Raising a lower bound with T1 and T2 operators, a few at a time: one C–N σ bond and one N–O σ bond of oxaziridine

Oxaziridine (CH₃NO, SMILES C1NO1). Bond lengths in Å: C–N 1.41; N–O 1.42. We keep 4 electrons in 4 delocalized RHF/6-31G* orbitals, named by their main parts, and freeze the other 20. Filled in the mean field: 1 = σ(N–O) + σ(C–N), 2 = σ(N–O) − σ(C–N). Empty: 3 = σ*(N–O) + σ*(C–N), 4 = σ*(N–O) − σ*(C–N).

Let a_p and b_p remove an up and a down electron from orbital p, and E_pq = a_p†a_q + b_p†b_q. Then H = Σ h_pq E_pq + ½ Σ (pq|rs) (E_pq E_rs − δ_qr E_ps) is defined by these rounded integrals, with h_pq = h_qp and (pq|rs) = (qp|rs) = (rs|pq). Any others are set to zero. That can drop small repulsion integrals, apart from their mean field, which we add to h. With that and the rounding, this H is only a model of the active space. Energies are in millihartree.
h11 = −2868, h22 = −2236, h33 = −1686, h44 = −1558, h12 = 8, h13 = −92, h14 = −196, h23 = −52, h24 = 102, h34 = −96
(11|11) = 717, (11|22) = 584, (11|33) = 600, (11|44) = 597, (22|22) = 573, (22|33) = 547, (22|44) = 552, (33|33) = 627, (33|44) = 511, (44|44) = 636
(12|12) = 124, (13|13) = 94, (14|14) = 112, (23|23) = 124, (24|24) = 70, (34|34) = 51
(11|12) = 20, (11|13) = 13, (11|14) = 67, (11|23) = −23, (11|24) = −33, (11|34) = 50, (22|12) = −29, (22|13) = 21, (22|14) = 57, (22|23) = 38, (22|24) = −39, (22|34) = 3, (33|12) = 64, (33|13) = −19, (33|14) = 64, (33|23) = 17, (33|24) = −58, (33|34) = 57, (44|12) = −78, (44|13) = 72, (44|14) = 62, (44|23) = 32, (44|24) = −9, (44|34) = −14
(12|13) = −60, (12|14) = −4, (12|23) = −37, (12|24) = −15, (12|34) = 58, (13|14) = 43, (13|23) = 71, (13|24) = 19, (13|34) = −18, (14|23) = 76, (14|24) = −61, (14|34) = 33, (23|24) = −34, (23|34) = −12, (24|34) = −23

E₀ is the lowest energy of this finite-basis H for N↑ = 2 up and N↓ = 2 down electrons. Write u_p = a_p†a_p and d_p = b_p†b_p for the occupations. ⟨H⟩ is linear in the moments, the expectation values of normal-ordered products, which make up the reduced density matrices (RDMs). As H is real, we can take the state to be real, so that a product and its adjoint have the same moment. We also average every state over exchanging up and down, so that ⟨d1⟩ = ⟨u1⟩ and so on. Minimizing ⟨H⟩ over all values of the moments that meet a chosen set of necessary conditions is a semidefinite program, and gives a lower bound (the variational 2-RDM method, or bootstrap).

The N-representability conditions that we impose are:
- Sum rules: ⟨(N↑ − 2)X⟩ = ⟨(N↓ − 2)X⟩ = 0, where X is 1, a_p†a_q or b_p†b_q.
- The square O†O has ⟨O†O⟩ ≥ 0 for every real combination O of the operators in a chosen basis, so that their moment matrix ⟨A†B⟩ is positive semidefinite. It has a block for each way of changing N↑ and N↓, up to exchanging them: a†a (with b†b and 1), a†b, aa, ba, a†a†, a†b†, a and a†. Complete blocks give the P (pair), Q (hole pair) and G (particle–hole) conditions.

For a cubic operator O, the three-body terms cancel in the anticommutator {O†, O} = O†O + OO†, which we take as its square. So ⟨{O†, O}⟩ ≥ 0 is one more condition on the same moments (Erdahl). Cubic operators in the basis get blocks of their own, with entries ⟨{A†, B}⟩. The blocks are a†aa (with b†ba) and b†aa, which if complete give the T2 condition, and aaa and baa, which give T1. As in the T2′ condition, block a†aa can also take linear operators L′ and L″, through ⟨(O + L′)†(O + L′) + (O + L″)(O + L″)†⟩ ≥ 0. We still write this as ⟨{O†, O}⟩, counting L′ and L″ among O's terms and marking them, as in a1′ and a1″.

This H is small enough to diagonalize, so we do that first. To make a trial state, we take the main kets of the exact lowest state, and optimize and round their amplitudes. This trial state, which we don't normalize, gives an upper bound. In its kets, pq creates the singlet pair a_p†b_q† + a_q†b_p†, and pp creates a_p†b_p†.
ψ = 1000|11 22⟩ − 94|11 33⟩ − 45|11 44⟩ − 45|22 44⟩ + 44|12 33⟩ − 41|22 33⟩ − 31|12 44⟩ + 21|11 34⟩ − 19|14 23⟩ + 18|12 34⟩ − 18|22 34⟩ + 12|33 44⟩ + 7|13 22⟩ + 5|11 24⟩ − 3|24 33⟩ − 2|13 44⟩
Its energy is U ≈ −6875.080, and its correlation energy, counted from its first ket, is 45. The orbitals hold 1.98, 1.97, 0.03 and 0.02 electrons. By the gap we mean U minus the lower bound, and by a gain or loss a rise or fall of the lower bound. We also use E₀ to judge our progress and decide when to stop.

We start with every linear and quadratic operator in the basis. The bound is then −6876.491.

At each step we look for single operators or small groups that would rule out the current minimizer, and shortlist them, mainly by cheap estimates that use ψ. We try each candidate by solving again, and keep the one that raises the bound most per operator. Those that we show or work through are picked afterwards: the winner, and a sample that favours large gains and violations. Choices are made before rounding, and ties or very near ties are broken arbitrarily. Gains, losses and computed bounds follow from the rounded gaps, so a very small gain or loss shows as zero. Moments, matrix entries, weights and other diagnostics are each rounded from unrounded values, so they can disagree in the last digits, or show as zero when small. Numbers are computed in floating point unless they are called proved. Proved bounds are rounded outwards, and the windows between them come from the printed numbers, as do percentages. By the minimizer we mean the optimal moments, taken near their analytic centre if they aren't unique.

The dual solution is a certificate: it writes ⟨H⟩ as the bound plus nonnegative terms, such as weighted squares. A term's slack is its value in ψ, so the slacks add up to the gap and show where the bound, or ψ, falls short. In a tight certificate, an operator's square can therefore have a large weight only if the operator nearly annihilates ψ. A certificate's split into squares isn't unique, so squares that we quote in different places can come from different splits.

Step 1. The gap is 1.411. We try 24 candidates, and show 6.
Slack in each block or other part of the certificate, leaving out any that rounds to zero: a†a 1.01, a†b 0.17, aa 0.02, ba 0.07, a†a† 0.02, a†b† 0.12.
Gains from some candidates: b3†a3a1, b3†a4a1, b3†a3a2 and b4†a3a2 → 0.102; b3†a3a2 and b4†a3a2 → 0.038; b4†a3a2 and b4†a4a2 → 0.042; b2a3a1 and b2a3a2 → 0.048; b3a4a1, b4a4a1, b3a3a2 and b3a4a2 → 0.102; b4a4a1, b3a3a2 and b3a4a2 → 0.070.
A larger group can help where its members can't. So when progress is slow, we may also add many of a block's operators at once, and repeatedly drop those that the certificate needs least. Of the groups along the way that are small enough for one step (never over 14) and keep over 15% of the gain that the pruning starts with, we take the one that gains most per operator. Blocks that are hardly violated or lack fewer than four operators are left out. A dash means that the operators added gain too little to be worth pruning, or that pruning left no such group. In block a†aa the pruning starts from only 64 of the missing operators.
block | lowest eigenvalue if complete | missing operators | gain from all | group left by pruning | its gain | per operator
a†aa | −0.0036 | 96 | 1.389 | u1a2, u3a2, a4†a3a1, a4†a3a2, d1a2, d2a2, b3†b4a1, d3a2, b3†b1a4, b4†b3a2, b4†b2a3, a2″ | 0.360 | 0.030
b†aa | −0.0018 | 24 | 1.286 | b1†a3a1, b1†a4a1, b1†a3a2, b1†a4a2, b1†a4a3, b2†a3a1, b3†a2a1, b3†a4a3, b4†a2a1 | 0.898 | 0.100
baa | −0.0018 | 24 | 1.286 | b1a2a1, b3a2a1, b1a3a1, b1a4a1, b1a3a2, b1a4a2, b2a4a2, b3a4a3, b4a4a3 | 0.898 | 0.100
We keep b1a2a1, b3a2a1, b1a3a1, b1a4a1, b1a3a2, b1a4a2, b2a4a2, b3a4a3 and b4a4a3.

Step 2. The gap is 0.513. We try 22 candidates.
As a check, we then solve for each operator not yet in block baa, with these gains: b2a2a1 → 0.004; b4a2a1 → 0.035; b2a3a1 → 0.047; b3a3a1 → 0.007; b4a3a1 → 0.006; b2a4a1 → 0.069; b3a4a1 → 0.002; b4a4a1 → 0.031; b2a3a2 → 0.018; b3a3a2 → 0.010; b4a3a2 → 0.006; b3a4a2 → 0.020; b4a4a2 → 0.038; b1a4a3 → 0.009; b2a4a3 → 0.039.
The best of these is also the best of our candidates. We keep b2a4a1, which takes three electrons from σ(N–O) + σ(C–N), σ(N–O) − σ(C–N) and σ*(N–O) − σ*(C–N). Since b2a4a1 takes an electron from the nearly empty σ*(N–O) − σ*(C–N), and its adjoint puts an electron into the nearly full σ(N–O) + σ(C–N), both nearly annihilate ψ, and its square averages to only 0.0035 there. The new certificate has b2a4a1 in the square of b1a3a2 + 0.82 b1a4a1 − 0.68 b2a4a1 − 0.22 b1a4a2 + …, with weight 353, and its cross terms with b2a4a1 supply 107 of the coefficient 248 of ⟨a1†b2†b1a2⟩ in ⟨H⟩.

If a square averages to −v at the minimizer, forcing it up to zero should raise the bound by about kv²/2, where k is its stiffness. A new operator often gains more than that, since it allows other squares too. One extra solve gives the stiffness of every square: 1/k = gᵀ(∇²Φ)⁻¹g, where g is the gradient of that average with respect to the independent moments, and Φ = −μ Σ log det is the interior-point solver's barrier, summed over the blocks and scalar inequalities, at the central path's point with μ = gap/200.

Step 3. The gap is 0.444. We try 23 candidates, and show 10.
Slack by part: a†a 0.270, a†b 0.041, aa 0.009, ba 0.029, a†a† 0.009, a†b† 0.038, baa 0.048.
Terms with most slack, taking at most one from each block: the square of a1†a4 + b1†b4 + 0.72 a2†a3 + 0.72 b2†b3 + … with weight 243 has 0.14; the square of a1†b3 + 0.54 a1†b2 − 0.31 a1†b4 − 0.31 a4†b4 + … with weight 82 has 0.033.
The minimizer has ⟨u3⟩ = 0.0177 (0.0170 in ψ). For A = b2a3a2, B = b2a4a2, C = b1a4a2 and D = b3a4a3,
⟨{A†, A}⟩ = 1 − 2⟨u2⟩ − ⟨u3⟩ + ⟨u2u3⟩ + ⟨u2d2⟩ + ⟨u2d3⟩ = 0.00404
⟨{A†, B}⟩ = −⟨a3†a4⟩ + ⟨u2a3†a4⟩ + ⟨d2a3†a4⟩ = 0.00481, ⟨{B†, B}⟩ = 1 − 2⟨u2⟩ − ⟨u4⟩ + ⟨u2u4⟩ + ⟨u2d2⟩ + ⟨u2d4⟩ = 0.01154
⟨{A†, C}⟩ = ⟨a1†b4†b3a2⟩ = −0.00146, ⟨{B†, C}⟩ = −⟨a1†a2⟩ + ⟨d2a1†a2⟩ + ⟨d4a1†a2⟩ = 0.00391, ⟨{C†, C}⟩ = 1 − ⟨u1⟩ − ⟨u2⟩ − ⟨u4⟩ + ⟨u1d2⟩ + ⟨u1d4⟩ + ⟨u2u4⟩ = 0.0054
⟨{A†, D}⟩ = −⟨a2†b2†b4a3⟩ = −0.0224, ⟨{B†, D}⟩ = ⟨a2†b2†b3a3⟩ = −0.0934, ⟨{C†, D}⟩ = ⟨a1†b2†b3a3⟩ = −0.044, ⟨{D†, D}⟩ = 1 − 2⟨u3⟩ − ⟨u4⟩ + ⟨u3u4⟩ + ⟨u3d3⟩ + ⟨u3d4⟩ = 0.97
So O = A − 0.9B + 0.6C − 0.03D has ⟨{O†, O}⟩ = −0.00054, against 0.00014 in ψ.
Adding b2a3a2 would give the enlarged matrix the lowest eigenvalue −0.00029, whose eigenvector's square has stiffness 830000, which suggests a gain of 0.035. It gains 0.057.
Other candidates:
add | lowest eigenvector of the enlarged matrix | eigenvalue −v | eigenvector's square in ψ | k | kv²/2 | gain
b2†a3a2, b3†a3a2, b4†a3a2 | 0.9 b3†a3a2 + 0.4 b4†a3a2 − 0.2 b2†a3a2 | −0.00024 | 0.000045 | 920000 | 0.026 | 0.033
b2a3a1 | 0.7 b3a2a1 + 0.5 b2a3a1 + 0.3 b2a4a2 + 0.3 b1a4a1 + … | −0.00041 | 0.000009 | 560000 | 0.047 | 0.063
b3a3a1 | 0.6 b2a4a1 − 0.6 b2a4a2 − 0.5 b3a2a1 + 0.05 b3a3a1 + … | −0.000026 | 0.000011 | 8400000 | 0.003 | 0.006
b4a3a1 | 0.7 b2a4a1 − 0.5 b1a4a1 + 0.4 b1a3a2 − 0.2 b4a3a1 + … | −0.000045 | 0.000028 | 3600000 | 0.004 | 0.007
b3a4a1 | 0.8 b2a4a1 − 0.4 b3a4a1 − 0.2 b1a4a1 + 0.2 b3a2a1 + … | −0.00028 | 0.00010 | 560000 | 0.022 | 0.035
b2a3a2, b3a3a2, b1a4a3 | 0.7 b2a3a2 − 0.6 b1a4a3 + 0.2 b1a4a2 − 0.2 b2a4a2 + … | −0.00072 | 0.000060 | 300000 | 0.078 | 0.142
b2a3a2, b1a4a3 | 0.7 b2a3a2 − 0.6 b1a4a3 − 0.4 b2a4a2 + 0.3 b1a4a2 + … | −0.00051 | 0.00016 | 300000 | 0.039 | 0.085
b1a4a3 | 0.7 b1a4a3 − 0.6 b1a4a2 + 0.3 b2a4a1 − 0.2 b1a3a1 + … | −0.00016 | 0.00015 | 350000 | 0.004 | 0.008
b2a4a3 | 0.6 b2a4a2 + 0.5 b2a4a3 − 0.3 b1a4a2 − 0.3 b1a4a1 + … | −0.00034 | 0.00015 | 290000 | 0.017 | 0.029
We keep b2a3a1, which takes three electrons from σ(N–O) + σ(C–N), σ(N–O) − σ(C–N) and σ*(N–O) + σ*(C–N). Since b2a3a1 takes an electron from the nearly empty σ*(N–O) + σ*(C–N), and its adjoint puts an electron into the nearly full σ(N–O) + σ(C–N), both nearly annihilate ψ, and its square averages to only 0.0055 there. The new certificate has b2a3a1 in the square of b1a3a2 − 0.73 b3a2a1 − 0.42 b2a3a1 + 0.38 b1a3a1 + …, with weight 321, and its cross terms with b2a3a1 supply 198 of the coefficient 248 of ⟨a2†b3†b2a3⟩ in ⟨H⟩.

Step 4. The gap is 0.381. We try 23 candidates, and show 7.
(a) The minimizer has ⟨u4⟩ = 0.00895 (0.00875 in ψ). For A = b4a2a1, B = b2a4a1 and C = b2a4a2,
⟨{A†, A}⟩ = 1 − ⟨u1⟩ − ⟨u2⟩ − ⟨u4⟩ + ⟨u1u2⟩ + ⟨u1d4⟩ + ⟨u2d4⟩ = 0.00057
⟨{A†, B}⟩ = ⟨a2†b4†b2a4⟩ = −0.00081, ⟨{B†, B}⟩ = 1 − ⟨u1⟩ − ⟨u2⟩ − ⟨u4⟩ + ⟨u1u4⟩ + ⟨u1d2⟩ + ⟨u2d4⟩ = 0.00337
⟨{A†, C}⟩ = −⟨a1†b4†b2a4⟩ = 0.00085, ⟨{B†, C}⟩ = −⟨a1†a2⟩ + ⟨u4a1†a2⟩ + ⟨d2a1†a2⟩ = 0.0047, ⟨{C†, C}⟩ = 1 − 2⟨u2⟩ − ⟨u4⟩ + ⟨u2u4⟩ + ⟨u2d2⟩ + ⟨u2d4⟩ = 0.0116
So O = A + 0.7B − 0.3C has ⟨{O†, O}⟩ = −0.00035, against 0.00017 in ψ.
Adding b4a2a1 would give eigenvalue −0.00031 and stiffness 200000, so we expect 0.010. It gains 0.017.
(b) The minimizer has ⟨a2†a3⟩ = −0.005 (0.000 in ψ; coefficient −208 in ⟨H⟩, counting every term with this moment). For A = b2a4a1, B = b3a4a1, C = b1a4a1 and D = b4a4a2,
⟨{A†, A}⟩ = 1 − ⟨u1⟩ − ⟨u2⟩ − ⟨u4⟩ + ⟨u1u4⟩ + ⟨u1d2⟩ + ⟨u2d4⟩ = 0.00337
⟨{A†, B}⟩ = −⟨a2†a3⟩ + ⟨d1a2†a3⟩ + ⟨d4a2†a3⟩ = 0.00090, ⟨{B†, B}⟩ = 1 − ⟨u1⟩ − ⟨u3⟩ − ⟨u4⟩ + ⟨u1u4⟩ + ⟨u1d3⟩ + ⟨u3d4⟩ = 0.00148
⟨{A†, C}⟩ = −⟨a1†a2⟩ + ⟨d1a1†a2⟩ + ⟨d4a1†a2⟩ = 0.00373, ⟨{B†, C}⟩ = −⟨a1†a3⟩ + ⟨d1a1†a3⟩ + ⟨d4a1†a3⟩ = 0.00004, ⟨{C†, C}⟩ = 1 − 2⟨u1⟩ − ⟨u4⟩ + ⟨u1u4⟩ + ⟨u1d1⟩ + ⟨u1d4⟩ = 0.00433
⟨{A†, D}⟩ = ⟨a1†b2†b4a2⟩ = −0.0003, ⟨{B†, D}⟩ = ⟨a1†b3†b4a2⟩ = −0.0038, ⟨{C†, D}⟩ = ⟨a1†b1†b4a2⟩ = 0.0004, ⟨{D†, D}⟩ = 1 − ⟨u2⟩ − 2⟨u4⟩ + ⟨u2u4⟩ + ⟨u2d4⟩ + ⟨u4d4⟩ = 0.014
So O = A − 0.9B − 0.8C − 0.2D has ⟨{O†, O}⟩ = −0.00075, against 0.00019 in ψ.
Adding b3a4a1 and b4a4a2 would give eigenvalue −0.00043 and stiffness 370000, so we expect 0.034. They gain 0.096, and separately they gain 0.029 and 0.045.
Gains from other candidates: b3†a3a2 and b4†a3a2 → 0.000; b4a2a1, b3a4a1 and b4a4a2 → 0.121; b4a3a1, b3a4a1 and b4a4a2 → 0.123; b3a4a2 → 0.038; b2a4a3 → 0.047.
We keep b3a4a1 and b4a4a2.

Step 5. The gap is 0.285. We try 22 candidates, and show 8.
Slack by part: a†a 0.191, a†b 0.026, ba 0.019, a†b† 0.019, baa 0.030.
Terms with most slack: the square of a1†a4 + b1†b4 − 0.5 a2†a4 − 0.5 b2†b4 + … with weight 293 has 0.11.
The minimizer has ⟨a2†a3⟩ = −0.0036 (−0.0002 in ψ; coefficient −208 in ⟨H⟩). For A = b4†a4a1, B = b3†a4a1 and C = b2†a4a1,
⟨{A†, A}⟩ = ⟨u4⟩ + ⟨u1u4⟩ − ⟨u1d4⟩ − ⟨u4d4⟩ = 0.00150
⟨{A†, B}⟩ = ⟨a3†a4⟩ − ⟨d1a3†a4⟩ − ⟨d4a3†a4⟩ = 0.00304, ⟨{B†, B}⟩ = ⟨u3⟩ + ⟨u1u4⟩ − ⟨u1d3⟩ − ⟨u3d4⟩ = 0.00630
⟨{A†, C}⟩ = ⟨a2†a4⟩ − ⟨d1a2†a4⟩ − ⟨d4a2†a4⟩ = 0.00051, ⟨{B†, C}⟩ = ⟨a2†a3⟩ − ⟨d1a2†a3⟩ − ⟨d4a2†a3⟩ = −0.00050, ⟨{C†, C}⟩ = ⟨u2⟩ + ⟨u1u4⟩ − ⟨u1d2⟩ − ⟨u2d4⟩ = 0.0043
So O = A − 0.5B − 0.2C has ⟨{O†, O}⟩ = −0.00010, against 0.000072 in ψ.
Adding b2†a4a1, b3†a4a1 and b4†a4a1 would give eigenvalue −0.000079 and stiffness 2100000, so we expect 0.007. They gain 0.008, though none of them helps alone.
Other candidates:
add | eigenvector | −v | in ψ | k | kv²/2 | gain
b1†a4a1, b2†a2a1, b2†a4a1 | 0.7 b1†a4a1 + 0.6 b2†a4a1 + 0.4 b2†a2a1 | −0.000073 | 0.00013 | 630000 | 0.002 | 0.002
b3†a3a1, b3†a4a1, b4†a4a1 | 0.7 b4†a4a1 − 0.6 b3†a4a1 − 0.4 b3†a3a1 | −0.00013 | 0.00013 | 430000 | 0.004 | 0.005
b4a2a1 | 0.7 b4a2a1 + 0.5 b2a4a1 − 0.3 b2a4a2 − 0.3 b3a4a1 + … | −0.00037 | 0.000013 | 250000 | 0.017 | 0.025
b4a3a1 | 0.6 b4a3a1 − 0.5 b2a4a1 + 0.4 b1a4a1 + 0.3 b4a4a2 + … | −0.00020 | 0.000039 | 820000 | 0.016 | 0.027
b4a4a1 | 0.5 b4a4a1 + 0.5 b3a4a1 − 0.4 b3a2a1 + 0.3 b2a4a1 + … | −0.00034 | 0.000084 | 340000 | 0.020 | 0.042
b4a4a1, b4a3a2, b2a4a3 | 0.6 b2a4a3 + 0.4 b2a4a2 − 0.4 b1a4a1 + 0.3 b4a4a1 + … | −0.00055 | 0.000023 | 320000 | 0.048 | 0.120
b2a3a2, b4a3a2, b2a4a3 | 0.6 b2a4a3 − 0.4 b4a3a2 + 0.4 b2a3a2 − 0.3 b1a4a1 + … | −0.00060 | 0.000015 | 230000 | 0.041 | 0.100
We keep b4a4a1, which takes three electrons from σ(N–O) + σ(C–N) and σ*(N–O) − σ*(C–N).

Step 6. The gap is 0.243. We try 18 candidates, and show 10.
The minimizer has ⟨u3⟩ = 0.01723 (0.01698 in ψ). For A = b1a4a3, B = b3a4a1, C = b4a4a2 and D = b1a2a1,
⟨{A†, A}⟩ = 1 − ⟨u1⟩ − ⟨u3⟩ − ⟨u4⟩ + ⟨u1d3⟩ + ⟨u1d4⟩ + ⟨u3u4⟩ = 0.000618
⟨{A†, B}⟩ = ⟨a1†b3†b1a3⟩ = −0.000573, ⟨{B†, B}⟩ = 1 − ⟨u1⟩ − ⟨u3⟩ − ⟨u4⟩ + ⟨u1u4⟩ + ⟨u1d3⟩ + ⟨u3d4⟩ = 0.00145
⟨{A†, C}⟩ = ⟨a1†b3†b2a4⟩ = 0.002515, ⟨{B†, C}⟩ = ⟨a1†b3†b4a2⟩ = −0.00381, ⟨{C†, C}⟩ = 1 − ⟨u2⟩ − 2⟨u4⟩ + ⟨u2u4⟩ + ⟨u2d4⟩ + ⟨u4d4⟩ = 0.01359
⟨{A†, D}⟩ = ⟨a1†a2†a4a3⟩ = 0.0183, ⟨{B†, D}⟩ = ⟨a1†b2†b4a3⟩ = −0.0172, ⟨{C†, D}⟩ = −⟨a1†b1†b4a4⟩ = 0.0453, ⟨{D†, D}⟩ = 1 − 2⟨u1⟩ − ⟨u2⟩ + ⟨u1u2⟩ + ⟨u1d1⟩ + ⟨u1d2⟩ = 0.97
So O = A − 0.4B − 0.26C − 0.015D has ⟨{O†, O}⟩ = −0.000057, against 0.000039 in ψ.
Adding b1a4a3 would give eigenvalue −0.00020 and stiffness 810000, so we expect 0.016. It gains 0.029.
Other candidates:
add | eigenvector | −v | in ψ | k | kv²/2 | gain
b1†a2a1, b2†a2a1, b4†a4a1 | 0.6 b1†a2a1 − 0.6 b4†a4a1 + 0.5 b2†a2a1 | −0.00014 | 0.000063 | 710000 | 0.007 | 0.007
b2†a2a1, b4†a4a1, b4†a4a2 | 0.8 b2†a2a1 − 0.5 b4†a4a1 + 0.3 b4†a4a2 | −0.00011 | 0.000061 | 740000 | 0.004 | 0.005
b4a2a1 | 0.7 b4a2a1 + 0.5 b2a4a1 − 0.3 b2a4a2 − 0.3 b3a4a1 + … | −0.00028 | 0.000008 | 520000 | 0.020 | 0.025
b3a3a1 | 0.6 b4a4a1 − 0.4 b4a4a2 + 0.4 b3a2a1 − 0.2 b3a3a1 + … | −0.00018 | 0.000018 | 870000 | 0.014 | 0.019
b4a3a1 | 0.6 b4a3a1 + 0.6 b1a4a1 − 0.3 b2a4a1 + 0.2 b2a3a1 + … | −0.00016 | 0.000008 | 1400000 | 0.018 | 0.029
b3a3a2 | 0.6 b4a4a1 − 0.4 b4a4a2 − 0.4 b1a4a1 + 0.3 b3a3a2 + … | −0.000087 | 0.000011 | 1400000 | 0.005 | 0.006
b4a3a2 | 0.5 b4a3a2 + 0.4 b1a4a2 + 0.4 b4a4a1 + 0.4 b3a2a1 + … | −0.00013 | 0.000024 | 1700000 | 0.014 | 0.032
b3a4a2 | 0.5 b2a4a2 − 0.5 b1a4a1 + 0.4 b4a4a1 + 0.4 b3a4a2 + … | −0.00021 | 0.000034 | 1200000 | 0.026 | 0.031
b2a4a3 | 0.6 b2a4a3 + 0.5 b2a4a2 − 0.5 b1a4a1 + 0.3 b4a4a1 + … | −0.00033 | 0.000018 | 450000 | 0.025 | 0.030
We keep b4a3a2, which takes three electrons from σ(N–O) − σ(C–N), σ*(N–O) + σ*(C–N) and σ*(N–O) − σ*(C–N). The new certificate has b4a3a2 in the square of b1a4a2 + 0.64 b2a4a1 − 0.59 b2a4a2 + 0.23 b4a3a2 − 0.21 b4a4a2 + …, with weight 453, and its cross terms with b4a3a2 supply −43 of the coefficient −56 of ⟨d4a3†a4⟩ in ⟨H⟩.

Step 7. The gap is 0.211. We try 17 candidates, and show 7.
Terms with most slack: the square of a1†a4 + b1†b4 − 0.52 a2†a4 − 0.52 b2†b4 + … with weight 310 has 0.09; the square of a1†b3 + 0.74 a2†b3 + 0.35 a1†b4 + 0.2 a3†b3 + … with weight 306 has 0.027.
add | eigenvector | −v | in ψ | k | kv²/2 | gain
b2†a2a1, b4†a4a1, b4†a4a2 | 0.8 b2†a2a1 − 0.5 b4†a4a1 + 0.3 b4†a4a2 | −0.00012 | 0.000061 | 870000 | 0.006 | 0.007
b2†a3a1, b2†a3a2, b4†a4a3 | 0.8 b4†a4a3 + 0.5 b2†a3a2 + 0.3 b2†a3a1 | −0.00016 | 0.000082 | 600000 | 0.008 | 0.008
b4a2a1 | 0.8 b4a2a1 + 0.5 b2a4a1 − 0.2 b2a4a2 − 0.2 b4a3a2 + … | −0.00026 | 0.000015 | 560000 | 0.019 | 0.026
b4a3a1 | 0.7 b4a3a1 + 0.5 b1a4a1 + 0.4 b2a3a1 + 0.3 b1a3a1 + … | −0.000052 | 0.0000051 | 1600000 | 0.002 | 0.005
b2a3a2 | 0.6 b2a3a2 − 0.6 b2a4a2 − 0.2 b3a2a1 + 0.2 b1a4a2 + … | −0.000053 | 0.0000046 | 4800000 | 0.007 | 0.013
b1a4a3 | 0.8 b1a4a3 − 0.3 b1a3a2 − 0.3 b1a3a1 − 0.3 b4a3a2 + … | −0.00018 | 0.000005 | 600000 | 0.010 | 0.024
b2a4a3 | 0.7 b2a4a3 − 0.5 b1a4a1 − 0.4 b4a3a2 + 0.3 b2a4a2 + … | −0.00037 | 0.000002 | 650000 | 0.044 | 0.046
We keep b2a4a3, which takes three electrons from σ(N–O) − σ(C–N), σ*(N–O) + σ*(C–N) and σ*(N–O) − σ*(C–N).

Step 8. The gap is 0.165. We try 20 candidates, and show 7.
add | eigenvector | −v | in ψ | k | kv²/2 | gain
b3†a4a1, b4†a4a1, b4†a4a3 | 0.9 b4†a4a1 − 0.4 b3†a4a1 − 0.3 b4†a4a3 | −0.000015 | 0.000033 | 3300000 | <0.001 | 0.001
b4a2a1 | 0.8 b4a2a1 − 0.3 b4a3a2 − 0.3 b1a4a1 + 0.2 b2a4a3 + … | −0.000055 | 0.0000073 | 2100000 | 0.003 | 0.012
b4a2a1, b4a3a1, b3a3a2 | 0.7 b4a2a1 − 0.4 b4a3a2 + 0.3 b3a3a2 + 0.3 b4a3a1 + … | −0.00012 | 0.000017 | 1100000 | 0.008 | 0.028
b4a2a1, b3a3a2 | 0.6 b4a2a1 − 0.5 b4a3a2 + 0.4 b3a3a2 − 0.3 b1a4a2 + … | −0.00011 | 0.000014 | 810000 | 0.005 | 0.019
b3a3a2 | 0.6 b1a4a2 − 0.4 b3a3a2 + 0.4 b4a3a2 − 0.3 b4a4a1 + … | −0.000070 | 0.0000068 | 1500000 | 0.004 | 0.007
b3a4a2 | 0.7 b2a4a2 + 0.4 b3a4a2 − 0.3 b4a3a2 − 0.3 b1a4a1 + … | −0.000036 | 0.0000044 | 2000000 | 0.001 | 0.005
b1a4a3 | 0.7 b1a4a3 − 0.5 b1a4a2 − 0.3 b1a3a1 + 0.2 b2a4a1 + … | −0.000092 | 0.0000078 | 650000 | 0.003 | 0.010
We keep b4a2a1, which takes three electrons from σ(N–O) + σ(C–N), σ(N–O) − σ(C–N) and σ*(N–O) − σ*(C–N).

Step 9. The gap is 0.153. We try 11 candidates, and show 7.
Terms with most slack: the square of a1†a4 + b1†b4 + 0.43 a1†a3 + 0.43 b1†b3 + … with weight 287 has 0.079.
add | eigenvector | −v | in ψ | k | kv²/2 | gain
b2a2a1 | 0.6 b2a4a2 + 0.4 b4a3a2 + 0.4 b4a4a1 + 0.009 b2a2a1 + … | −0.000018 | 0.0000051 | 16000000 | 0.003 | 0.005
b3a3a1 | 0.5 b4a4a1 + 0.4 b1a4a1 + 0.4 b2a3a1 − 0.2 b3a3a1 + … | −0.000036 | 0.000013 | 6500000 | 0.004 | 0.009
b4a3a1 | 0.6 b4a2a1 + 0.6 b4a3a1 + 0.2 b4a4a1 + 0.2 b2a3a1 + … | −0.000023 | 0.0000093 | 1600000 | <0.001 | 0.003
b2a3a2 | 0.6 b2a3a2 + 0.4 b2a4a3 + 0.4 b4a2a1 − 0.4 b4a3a2 + … | −0.000016 | 0.0000015 | 8800000 | 0.001 | 0.006
b3a3a2 | 0.5 b4a2a1 − 0.4 b1a4a2 + 0.4 b3a3a2 − 0.4 b4a3a2 + … | −0.000093 | 0.000012 | 1200000 | 0.005 | 0.007
b3a4a2 | 0.7 b2a4a2 − 0.5 b4a3a2 + 0.4 b3a4a2 − 0.3 b1a4a1 + … | −0.000012 | 0.0000013 | 3900000 | <0.001 | 0.001
b1a4a3 | 0.7 b1a4a3 − 0.6 b1a4a2 − 0.3 b4a3a2 − 0.3 b1a3a1 + … | −0.000036 | 0.0000069 | 1400000 | 0.001 | 0.005
We keep b3a3a1, which takes three electrons from σ(N–O) + σ(C–N) and σ*(N–O) + σ*(C–N). The new certificate has b3a3a1 in the square of b4a4a1 − 0.69 b4a4a2 + 0.57 b1a3a2 − 0.28 b3a3a1 + …, with weight 260.

Step 10. The gap is 0.144. We try 8 candidates, and show 6.
add | eigenvector | −v | in ψ | k | kv²/2 | gain
b2a2a1 | 0.6 b4a3a2 − 0.5 b4a2a1 + 0.4 b3a3a1 + 0.02 b2a2a1 + … | −0.000057 | 0.0000073 | 3400000 | 0.006 | 0.009
b2a2a1, b4a3a1, b3a4a2 | 0.5 b4a2a1 − 0.4 b3a3a1 − 0.4 b3a4a2 + 0.3 b2a4a1 + … | −0.00010 | 0.000007 | 1700000 | 0.009 | 0.013
b4a3a1 | 0.7 b4a3a1 + 0.6 b4a2a1 − 0.3 b3a4a1 + 0.2 b4a4a2 + … | −0.000029 | 0.0000094 | 2300000 | 0.001 | 0.004
b3a3a2 | 0.6 b2a4a2 − 0.5 b3a3a2 + 0.3 b4a3a2 + 0.3 b2a3a1 + … | −0.000048 | 0.0000089 | 4300000 | 0.005 | 0.009
b3a4a2 | 0.6 b4a3a2 − 0.5 b2a4a2 − 0.4 b3a4a2 + 0.3 b1a4a1 + … | −0.000015 | 0.0000013 | 6900000 | 0.001 | 0.002
b1a4a3 | 0.7 b1a4a3 − 0.6 b1a4a2 − 0.3 b4a3a2 − 0.2 b1a3a1 + … | −0.000039 | 0.0000059 | 2600000 | 0.002 | 0.007
We keep b2a2a1, which takes three electrons from σ(N–O) + σ(C–N) and σ(N–O) − σ(C–N). To see why b3a3a1 and b2a2a1 go together, note that b3a3a1|11 33⟩ = b2a2a1|11 22⟩. These kets have amplitudes −94 and 1000 in ψ, so they cancel in b3a3a1 + 0.094 b2a2a1. Its square averages to 0.0047 in ψ, against 0.013 for b3a3a1 alone.

Step 11. The gap is 0.135. We try 7 candidates, and show 6.
Slack by part: a†a 0.083, a†b 0.004, ba 0.014, a†b† 0.018, baa 0.016.
add | eigenvector | −v | in ψ | k | kv²/2 | gain
b1†a2a1, b3†a3a2, b4†a4a2 | 0.6 b1†a2a1 − 0.6 b4†a4a2 − 0.6 b3†a3a2 | −0.000013 | <0.0000001 | 8200000 | 0.001 | 0.002
b4a3a1 | 0.7 b4a3a1 + 0.6 b4a2a1 − 0.3 b3a4a1 + 0.2 b4a4a2 + … | −0.000024 | 0.0000044 | 3900000 | 0.001 | 0.003
b2a3a2 | 0.6 b2a3a2 − 0.3 b4a3a2 + 0.3 b2a4a3 + 0.3 b1a3a2 + … | −0.000014 | 0.0000010 | 19000000 | 0.002 | 0.005
b3a3a2 | 0.6 b3a3a1 + 0.5 b3a3a2 − 0.4 b2a3a1 + 0.3 b3a2a1 + … | −0.000012 | 0.0000024 | 21000000 | 0.002 | 0.002
b3a4a2 | 0.5 b3a4a2 + 0.5 b2a4a2 − 0.4 b1a4a1 + 0.3 b3a3a1 + … | −0.000013 | 0.0000029 | 12000000 | 0.001 | 0.004
b1a4a3 | 0.8 b1a4a3 − 0.5 b1a4a2 − 0.2 b1a3a1 − 0.2 b3a4a1 + … | −0.000029 | 0.0000045 | 4700000 | 0.002 | 0.007
We keep b1a4a3, which takes three electrons from σ(N–O) + σ(C–N), σ*(N–O) + σ*(C–N) and σ*(N–O) − σ*(C–N).

With 20 operators added, the bound is −6875.208 and the gap is 0.128. We stop here, after trying two more steps and undoing them, because they gain little per operator. The first one's best candidate, b2a3a2, would gain only 0.001. Adding many operators at once and pruning them gives no better small group.

To judge what completing one block would gain, we can add up kv²/2 over the negative eigenvectors that it would have at the last minimizer:
block | lowest eigenvalue | Σ kv²/2 | gain
a†aa | −0.00052 | 0.088 | 0.106
b†aa | −0.0000092 | 0.002 | 0.003
aaa | 0 | 0 | 0.000
baa | −0.0000092 | 0.002 | 0.003
Completing every cubic block would leave a gap of 0.022.

To see which of the first 10 choices still matter, we take each out of the final basis in turn:
operators | gain when added | loss if removed now
b1a2a1, b3a2a1, b1a3a1, b1a4a1, b1a3a2, b1a4a2, b2a4a2, b3a4a3, b4a4a3 | 0.898 | 0.713
b2a4a1 | 0.069 | 0.002
b2a3a1 | 0.063 | 0.024
b3a4a1, b4a4a2 | 0.096 | 0.042
b4a4a1 | 0.042 | 0.025
b4a3a2 | 0.032 | 0.006
b2a4a3 | 0.046 | 0.034
b4a2a1 | 0.012 | 0.004
b3a3a1 | 0.009 | 0.016
b2a2a1 | 0.009 | 0.009

A cheaper search takes the candidate with the highest score per operator at each step, without trying the others. Let −v be the lowest eigenvalue that the candidate's block would have at the minimizer, and s the average in ψ of that eigenvector's square. From the same start, each score picks up to 13 operators, and stops sooner if it finds no candidate that fits. These are its picks, and the gap after each:
By the violation v: b3†a3a2 and b4†a3a2 → 1.373; b2†a2a1 → 1.336; b3†a3a1 and b3†a4a2 → 1.091; b1†a2a1 → 1.059; b2†a4a3 → 0.813; b4†a4a2 → 0.730; b4†a4a1 → 0.637; b2†a4a1 → 0.577; b4†a4a3 → 0.511; b2†a3a1 → 0.409; b1†a3a2 → 0.355.
By the relative violation v/(v + s): b3†a3a2 and b4†a3a2 → 1.373; b2†a2a1 → 1.336; b1†a2a1 → 1.291; b3†a2a1 → 1.268; b4†a4a2 → 1.238; b3†a4a1 → 1.080; b3†a3a1 → 0.924; b4†a4a3 → 0.901; b4†a4a1 → 0.870; b2†a4a1 → 0.824; b1†a3a1 → 0.807; b2†a3a1 → 0.794.
By their product v²/(v + s): b3†a3a2 and b4†a3a2 → 1.373; b2†a2a1 and b3†a4a2 → 1.284; b3†a3a1 → 1.091; b4†a4a1 → 1.049; b2†a4a3 → 0.842; b1†a2a1 → 0.728; b3†a4a1 → 0.668; b2†a4a1 → 0.574; b4†a4a3 → 0.506; b2†a3a2 → 0.446; b4†a4a2 → 0.400.
By the estimate kv²/2, capped at gap × v/(v + s): b3†a3a1, b3†a4a1 and b4†a3a2 → 1.341; b1†a2a1 → 1.250; b4†a4a1 → 1.170; b1†a4a3, b3†a3a2, b4†a3a1 and b4†a4a2 → 0.662; b4†a2a1 → 0.544; b3†a2a1 → 0.459; b2†a4a3 → 0.425; b3†a4a2 → 0.344.
The search above, which also added many operators at once and pruned them, left 0.285 after 13 operators.

The sum-of-squares certificate for the conditions that we chose, rounded to rational numbers and verified in exact arithmetic, proves E₀ ≥ −6875.208. These are some of its main squares:
weight | operator | slack
725 | b1a4a1 − 0.53 b2a4a2 + 0.37 b3a2a1 + 0.29 b1a3a1 + … | 0.005
597 | b1a4a2 + 0.57 b3a2a1 − 0.49 b2a4a2 − 0.36 b1a3a2 + … | 0.005
469 | b1a4a3 − 0.57 b3a4a1 − 0.41 b4a3a2 − 0.32 b4a4a2 + … | 0.002
400 | b1a3a2 − 0.71 b2a3a1 − 0.41 b2a4a2 − 0.38 b3a2a1 + … | 0.002
167 | b4a4a1 − 0.76 b2a4a3 − 0.65 b4a4a2 + 0.49 b4a3a2 + … | 0.001
119 | b3a2a1 + 0.69 b4a3a2 − 0.57 b4a2a1 + 0.36 b2a4a2 + … | 0.001

With the trial state, we have proved −6875.208 ≤ E₀ ≤ −6875.079, a window of 0.129, or 0.29% of ψ's correlation energy. Our earlier diagonalization gave E₀ ≈ −6875.102, so the lower bound is off by 0.106 and the upper by 0.023.